Cluster expansion of a lattice gas on the AlB₂-type lattice: how to share the energy among clusters

The infinite AlB₂-type lattice consists of the integer points (x, y, z) with z even and x − y divisible by 3 (type A), or z odd and x − y not divisible by 3 (type B), with metric R² = 2x² + 2xy + 2y² + z². Each site has an occupation n = 0 or 1, and H = Σ V nᵢnⱼ + Σ W nᵢnⱼnₖ − Σ μ nᵢ, counting each pair once, with couplings labelled by symmetry class. W acts on every image of the triangle (0,0,0), (1,0,1), (0,1,1) (4 per site).

class | R² | example | pairs per site
1 | 2 | (1,0,1) to (0,1,1), B–B | 1
2 | 3 | (0,0,0) to (1,0,1), A–B | 4
3 | 4 | (1,0,−1) to (1,0,1), B–B | 2/3

Bound the ground-state energy per site, E₀, for (V₁, V₂, V₃, W, μ) = (3, 2, 3, 1, 8), (4, −3, 1, 1, 6) and (5, 2, −2, 1, 2).

With spatial averages θ = ⟨n⟩, P = ⟨nᵢnⱼ⟩ and T = ⟨nᵢnⱼnₖ⟩, the energy per site is E = V₁P₁ + 4V₂P₂ + (2/3)V₃P₃ + 4WT − (1/3)μθ_A − (2/3)μθ_B. If a cluster's energy ε averages to E over its symmetry images, then E₀ ≥ min ε. Equal shares divide each coefficient by the number of such terms in the cluster. Optimized shares, from a linear program, move weight between terms that are congruent under the lattice's symmetries. Consistent marginals also allow differences of congruent products that are not in H, which average to zero too. Every bound is checked exactly on all states. The clusters need not be nested, and a site's letter also stands for its value.

sites | cluster | terms in θ_A, θ_B, P₁, P₂, P₃, T | states up to symmetry
6 | a (1,0,−1), b (0,1,−1), c (0,0,0), d (1,1,0), e (1,0,1), f (0,1,1) | 2, 4, 2, 8, 2, 4 | 21
7 | a (1,0,−1), b (0,1,−1), c (2,−1,0), d (0,0,0), e (1,1,0), f (1,0,1), g (0,1,1) | 3, 4, 2, 10, 2, 4 | 60
11 | a (1,−1,−1), b (1,0,−1), c (2,0,−1), d (0,1,−1), e (2,−1,0), f (0,0,0), g (1,1,0), k (1,−1,1), l (1,0,1), m (2,0,1), o (0,1,1) | 3, 8, 6, 18, 4, 12 | 268
13 | a (1,0,−1), b (2,0,−1), c (0,1,−1), d (2,1,−1), e (0,2,−1), f (1,2,−1), g (1,1,0), k (1,0,1), l (2,0,1), m (0,1,1), o (2,1,1), p (0,2,1), r (1,2,1) | 1, 12, 12, 12, 6, 12 | 474

The 6-site cluster can be checked by hand. The table below lists its states up to symmetry, with their sums of the terms in θ_A, θ_B, P₁, P₂, P₃, T, and their energies.
For (3, 2, 3, 1, 8), equal shares for (θ_A, θ_B, P₁, P₂, P₃, T) are (−4/3, −4/3, 3/2, 1, 1, 1), which gives ε₁ ≥ −8/3.
For (4, −3, 1, 1, 6), equal shares are (−1, −1, 2, −3/2, 1/3, 1), which gives ε₂ ≥ −10.
For (5, 2, −2, 1, 2), equal shares are (−1/3, −1/3, 5/2, 1, −2/3, 1), which gives ε₃ ≥ −4/3.

abcdef | sums of its terms | 6ε₁ | 6ε₂ | 6ε₃
000000 | 0, 0, 0, 0, 0, 0 | 0 | 0 | 0
000001 | 0, 1, 0, 0, 0, 0 | −8 | −6 | −2
000011 | 0, 2, 1, 0, 0, 0 | −7 | 0 | 11
000100 | 1, 0, 0, 0, 0, 0 | −8 | −6 | −2
000101 | 1, 1, 0, 1, 0, 0 | −10 | −21 | 2
000111 | 1, 2, 1, 2, 0, 1 | 3 | −18 | 27
001100 | 2, 0, 0, 0, 0, 0 | −16 | −12 | −4
001101 | 2, 1, 0, 2, 0, 0 | −12 | −36 | 6
001111 | 2, 2, 1, 4, 0, 2 | 13 | −36 | 43
010001 | 0, 2, 0, 0, 1, 0 | −10 | −10 | −8
010010 | 0, 2, 0, 0, 0, 0 | −16 | −12 | −4
010011 | 0, 3, 1, 0, 1, 0 | −9 | −4 | 5
010101 | 1, 2, 0, 2, 1, 0 | −6 | −34 | 2
010110 | 1, 2, 0, 2, 0, 0 | −12 | −36 | 6
010111 | 1, 3, 1, 3, 1, 1 | 7 | −31 | 27
011101 | 2, 2, 0, 4, 1, 0 | −2 | −58 | 12
011110 | 2, 2, 0, 4, 0, 0 | −8 | −60 | 16
011111 | 2, 3, 1, 6, 1, 2 | 23 | −58 | 49
110011 | 0, 4, 2, 0, 2, 0 | −2 | 4 | 14
110111 | 1, 4, 2, 4, 2, 2 | 26 | −26 | 48
111111 | 2, 4, 2, 8, 2, 4 | 54 | −56 | 82

For (3, 2, 3, 1, 8), take particles on type A and vacancies on type B. Its moments (θ_A, θ_B, P₁, P₂, P₃, T) are (1, 0, 0, 0, 0, 0), so E₀ ≤ −8/3. The table gives a lowest state of each cluster under equal shares, and its lower bounds. Gaps, in brackets, are relative to the ordering energy (a uniformly random configuration’s energy minus this one’s), −1/4 + 8/3 = 29/12. Consistent marginals gain nothing over optimized shares on these clusters. An entry “same” repeats the bound to its left.

sites | lowest state | equal | optimized
6 | 001100 | −8/3 | same
7 | 0110010 | −124/45 (3.7%) | −8/3
11 | 00001110000 | −8/3 | same
13 | 0000001000000 | −8/3 | same

So E₀ = −8/3. On 7 sites equal shares pick 0110010, which, averaged over the cluster's symmetries, gives ⟨c⟩ = 1 but ⟨d⟩ = 0, although these are congruent.

For (4, −3, 1, 1, 6), take vacancies only where 4x − 4y + 3z ≡ 1, 11 mod 12 (6-site cell, space group P6₃/mmc). Its moments are (1, 1/2, 0, 1/2, 0, 0), so E₀ ≤ −10. Gaps, in brackets, are relative to the ordering energy, −13/3 + 10 = 17/3. Consistent marginals gain nothing over optimized shares on these clusters.

sites | lowest state | equal | optimized
6 | 011110 | −10 | same
7 | 1011110 | −163/15 (15%) | −10
11 | 10111111011 | −25/2 (44%) | −10
13 | 0110011100110 | −10 | same

So E₀ = −10. On 7 sites equal shares pick 1011110, which gives ⟨af⟩ = 1 but ⟨bg⟩ = 0.

For (5, 2, −2, 1, 2), take particles only where x − y ≡ 1 mod 3 (3-site cell, space group P-6m2). Its moments are (0, 1/2, 0, 0, 1/2, 0), so E₀ ≤ −4/3. Gaps, in brackets, are relative to the ordering energy, 29/12 + 4/3 = 15/4. Consistent marginals gain nothing over optimized shares on these clusters.

sites | lowest state | equal | optimized
6 | 010001 | −4/3 | same
7 | 0110001 | −14/9 (5.9%) | −4/3
11 | 10110001011 | −2 (18%) | −4/3
13 | 0110010011001 | −4/3 | same

So E₀ = −4/3.

The linear programs for the two largest clusters took 0.1 s on 11 sites and 0.1 s on 13 sites.